The third electron miniband of a CdZnSe/ZnSe superlattice with seven layers in 11.2 nm

At zero in-plane momentum, an electron's envelope u(z) has H = −(d/dz) p (d/dz) + V, with p = (38.1/m) meV nm² for a relative mass m. These model layers repeat without end:

layer | material | d (nm) | V (meV) | m
1 | ZnSe | 1.2 | 250 | 0.16
2 | Cd0.3Zn0.7Se | 2 | 0 | 0.14
3 | Cd0.15Zn0.85Se | 1 | 120 | 0.15
4 | ZnSe | 1 | 250 | 0.16
5 | Cd0.3Zn0.7Se | 2 | 0 | 0.14
6 | ZnSe | 2 | 250 | 0.16
7 | Cd0.3Zn0.7Se | 2 | 0 | 0.14

Enclose miniband 3 for all Bloch vectors, in meV.

All bounds are rounded outwards (lower ones down, upper ones up). Widths, gaps and percentages come from the printed bounds.

A free (Neumann) cut lets u jump, so it can only lower the levels. A hard (Dirichlet) one forces u = 0, and can only raise them. Neither leaves any dependence on the Bloch vector. Cutting all seven interfaces leaves boxes with levels V + p(jπ/d)², from j = 0 if free and j = 1 if hard. Here p ≈ 238.1, 272.14, 254.0, 238.1, 272.14, 238.1, 272.14 and pπ²/d² ≈ 1632, 671.5, 2507, 2350, 671.5, 587.5, 671.5. Rounded outwards, the free levels start 0, 0, 0, 120 and the hard ones 672, 672, 672, 838.

Cutting through the middles of layers 1, 4 and 6 leaves three wells.

between layers | lowest free levels ≥ | lowest hard levels ≤
1 and 4 | 81.8, 310.8 | 180.5, 679.1
4 and 6 | 90.0, 393.9 | 233.9, 920.5
6 and 1 | 94.0, 387.6 | 222.7, 878.1

Sorted, these put miniband 3 in [94.0, 233.9] and miniband 4 above 310.8, which proves a gap between them.

Each level is certified by a count. A layer's solution with end values u and w gives ⟨H − E⟩ = a(u² + w²) − 2buw, where q = √(|E − V|/p), a = pq cot qd and b = pq/sin qd (hyperbolic if E < V). Adding these forms gives an exact Schur complement, a cyclic matrix in which neighbouring interfaces couple by −b (the last by +b if u is antiperiodic). So the levels below E number Σ ⌊qd/π⌋, over layers with E > V, plus that matrix's negative pivots (Wittrick–Williams).

By Floquet theory the bottom of miniband 3 is the third periodic level. At E = 167.1, with p and q unrounded in the later columns:

layer | E − V | q | qd | a | b
1 | −82.9 | 0.5900 | 0.708 | 230.54 | 182.78
2 | 167.1 | 0.7836 | 1.567 | 0.77 | 213.25
3 | 47.1 | 0.4306 | 0.431 | 238.10 | 262.02
4 | −82.9 | 0.5900 | 0.590 | 265.14 | 224.85
5 | 167.1 | 0.7836 | 1.567 | 0.77 | 213.25
6 | −82.9 | 0.5900 | 1.180 | 169.80 | 95.34
7 | 167.1 | 0.7836 | 1.567 | 0.77 | 213.25

From the interface before layer 1, the diagonal is 231.31, 231.31, 238.87, 503.24, 265.91, 170.57, 170.57 and the corner entry −213.25. These rounded entries have pivots 231, 86.9, −285, 744, 198, −59.1, 0.47, of the same signs as the exact ones, so the count is 0 + 2 = 2 and the bottom is above 167.1.

The top of miniband 3 is the third antiperiodic level. At E = 208.8:

layer | E − V | q | qd | a | b
1 | −41.2 | 0.4160 | 0.499 | 214.650 | 190.431
2 | 208.8 | 0.8759 | 1.752 | −43.637 | 242.338
3 | 88.8 | 0.5913 | 0.591 | 223.686 | 269.427
4 | −41.2 | 0.4160 | 0.416 | 251.702 | 231.394
5 | 208.8 | 0.8759 | 1.752 | −43.637 | 242.338
6 | −41.2 | 0.4160 | 0.832 | 145.340 | 106.362
7 | 208.8 | 0.8759 | 1.752 | −43.637 | 242.338

From the interface before layer 1, the diagonal is 171.013, 171.013, 180.049, 475.388, 208.065, 101.703, 101.703 and the corner entry 242.338. These rounded entries have pivots 171, −41.0, 1611, 430, 83.6, −600, −0.92, of the same signs as the exact ones, so the count is 0 + 3 = 3 and the top is below 208.8.

Bisecting on the same count gives the levels for each choice of cut:

cut at | bottom ≥ | top ≤ | excess over the last row's width | time
every interface | 0 | 672 | 1518% | –
every barrier | 94.0 | 233.9 | 237% | 0.5 s
middle of layer 1 only | 156.1 | 210.2 | 30% | 0.1 s on average
middle of layer 2 only | 161 | 343 | 338% | –
middle of layer 3 only | 162.6 | 236.5 | 78% | –
middle of layer 4 only | 163.4 | 216.5 | 28% | –
middle of layer 5 only | 156 | 360 | 391% | –
middle of layer 6 only | 165.8 | 209.0 | 4.0% | –
middle of layer 7 only | 161 | 360 | 379% | –
no cut | 167.18 | 208.71 | – | 57 ms

The free cut in layer 1 loses about 11 at the bottom. Adding γu² just after it and subtracting γu² just before it changes nothing in the uncut crystal, but makes the bound 166.97 at γ = −1300, 167.18 at γ = −2700 and 167.13 at γ = −5400 meV nm. These γ are chosen from the uncut crystal's edge state, as about half, once and twice its p(du/dz)/u ≈ −2683 there.

With no cut, the bottom is also at most 167.19 and the top at least 208.70, so the width lies in [41.51, 41.53]. Miniband 2 ends in [155.96, 155.97], so the gap below lies in [11.21, 11.23]. Miniband 4 starts in [359.89, 359.90], so the gap above lies in [151.18, 151.20].